The best order of 7 unequal parallel dipoles in a linear harmonic trap

7 classical particles move on the x axis: 3 of kind A (moment q = 3, trap energy 1.5x²), 3 of kind B (moment q = 4, trap energy 2x²) and 1 of kind C (moment q = 6, trap energy 3x²). A pair at distance r adds qq′/r³. Find the order in the ground state, and enclose its energy E₀.

Bounds, including the cost of other orders, are rounded outwards (lower ones down, upper ones up), and the closest rival's energy down and its slack up. Percentages come from the printed bounds.

Clusters first. Write each trap energy as kx²/2. The k total 27, so Lagrange's identity bounds the trap energy below by Σ_pairs kk′r²/54, and each pair can be minimized alone.
pair | number | energy | best r | minimum
AA | 3 | (1/6)r² + 9/r³ | 2.408 | 1.6110
AB | 9 | (2/9)r² + 12/r³ | 2.408 | 2.1480
AC | 3 | (1/3)r² + 18/r³ | 2.408 | 3.2220
BB | 3 | (8/27)r² + 16/r³ | 2.408 | 2.8640
BC | 3 | (4/9)r² + 24/r³ | 2.408 | 4.2960
So E₀ ≥ 55.31. The sum of a triple's three such pair energies has the minimum (certified as below) AAA 6.382 (×1), ABA 7.582 (×9), ACA 9.888 (×3), ABB 9.307 (×9), ACB 12.036 (×9), BBB 11.345 (×1), BCB 14.520 (×3). Each pair lies in 5 triples, and dividing the total by 5 gives E₀ ≥ 70.25. The 35 clusters of 4, divided by 10, give 85.30. The 21 clusters of 5, divided by 10, give 99.00.

In a fixed order each pair energy is convex in x′ − x, so it lies above its tangent at trial positions, a constant force 3qq′/r⁴. The particles then decouple. With G the net force on one from the others, minimizing kx²/2 − Gx gives E ≥ E_trial − Σ (kx − G)²/(2k) for that whole order. Take AABCBBA at −3.93, −2.66, −1.45, −0.12, 1.21, 2.48, 3.84. For each later particle, a row gives the distance, the pair energy and the force on that particle.
A₁ | 1.27, 4.394, 10.379 | 2.48, 0.787, 0.952 | 3.81, 0.325, 0.256 | 5.14, 0.088, 0.052 | 6.41, 0.046, 0.021 | 7.77, 0.019, 0.007
A₂ | 1.21, 6.774, 16.794 | 2.54, 1.098, 1.297 | 3.87, 0.207, 0.16 | 5.14, 0.088, 0.052 | 6.5, 0.033, 0.015
B₃ | 1.33, 10.201, 23.01 | 2.66, 0.85, 0.959 | 3.93, 0.264, 0.201 | 5.29, 0.081, 0.046
C₄ | 1.33, 10.201, 23.01 | 2.6, 1.365, 1.576 | 3.96, 0.29, 0.22
B₅ | 1.27, 7.811, 18.451 | 2.63, 0.66, 0.752
B₆ | 1.36, 4.771, 10.523
particle | G | kx | slack
A₁ | −11.667 | −11.79 | 0.0025
A₂ | −7.939 | −7.98 | 0.00028
B₃ | −6.47 | −5.8 | 0.056
C₄ | −0.243 | −0.72 | 0.019
B₅ | 4.978 | 4.84 | 0.0024
B₆ | 9.778 | 9.92 | 0.0025
A₇ | 11.563 | 11.52 | 0.00031
The rows' pair energies sum to 5.659 + 8.2 + 11.396 + 11.856 + 8.471 + 4.771, and the trap adds 75.376. The minimum for AABCBBA is therefore in [125.646, 125.730].

trial for AABCBBA | lower | upper | gap/E₀
equal spacing 1.3 from −4, matched to the equilibrium | 111 | 127 | 13%
equilibrium rounded to 0.1 | 113 | 127 | 11%
equilibrium rounded to 0.01 | 125.646 | 125.730 | 0.067%
equilibrium rounded to 0.001 | 125.7262 | 125.7274 | 0.00095%
Measured from the final upper bound, the cluster bounds leave 56%, 44%, 32% and 21%.

The closest rival, AABBCBA, taken at −3.969, −2.706, −1.505, −0.294, 1.025, 2.424, 3.793, has the unbalanced forces 0.006, 0.016, −0.023, −0.041, 0.045, 0.005, −0.013, so it can't go below its energy less its slack, 126.328 − 0.001 = 126.327. Certifying all 70 orders (up to reflection) at their equilibria, in interval arithmetic, took 0.2 s. The table has the lowest 14 and the highest two.
rank | order | spacings | E, at least
1 | AABCBBA | 1.27, 1.21, 1.34, 1.33, 1.27, 1.36 | 125.7273
2 | AABBCBA | 1.26, 1.20, 1.21, 1.32, 1.40, 1.37 | 126.328
3 | AACBBBA | 1.27, 1.33, 1.32, 1.20, 1.26, 1.36 | 126.535
4 | ABACBBA | 1.36, 1.18, 1.25, 1.33, 1.27, 1.36 | 126.678
5 | ABABCBA | 1.35, 1.17, 1.13, 1.32, 1.40, 1.37 | 127.40
6 | AABCBAB | 1.27, 1.21, 1.33, 1.33, 1.18, 1.29 | 127.57
7 | ABBACBA | 1.35, 1.26, 1.12, 1.23, 1.39, 1.37 | 127.69
8 | AABBCAB | 1.26, 1.20, 1.21, 1.32, 1.31, 1.30 | 128.05
9 | AAACBBB | 1.26, 1.12, 1.26, 1.32, 1.25, 1.39 | 128.20
10 | AABCABB | 1.26, 1.20, 1.33, 1.24, 1.16, 1.38 | 128.38
11 | AACBBAB | 1.27, 1.33, 1.32, 1.20, 1.18, 1.29 | 128.41
12 | AABBBCA | 1.26, 1.20, 1.20, 1.19, 1.35, 1.51 | 128.45
13 | ABACBAB | 1.35, 1.18, 1.25, 1.32, 1.18, 1.29 | 128.52
14 | ABBCAAB | 1.36, 1.27, 1.33, 1.24, 1.10, 1.29 | 128.61
69 | BBBAAAC | 1.37, 1.22, 1.10, 1.03, 1.05, 1.32 | 138.67
70 | BBAAABC | 1.36, 1.14, 1.03, 1.02, 1.12, 1.42 | 139.36
The first equilibrium's energy is at most 125.7274. So 125.7273 ≤ E₀ ≤ 125.7274, and the ground state is AABCBBA. Any inequivalent order costs at least 0.60 more, about 0.48% of E₀.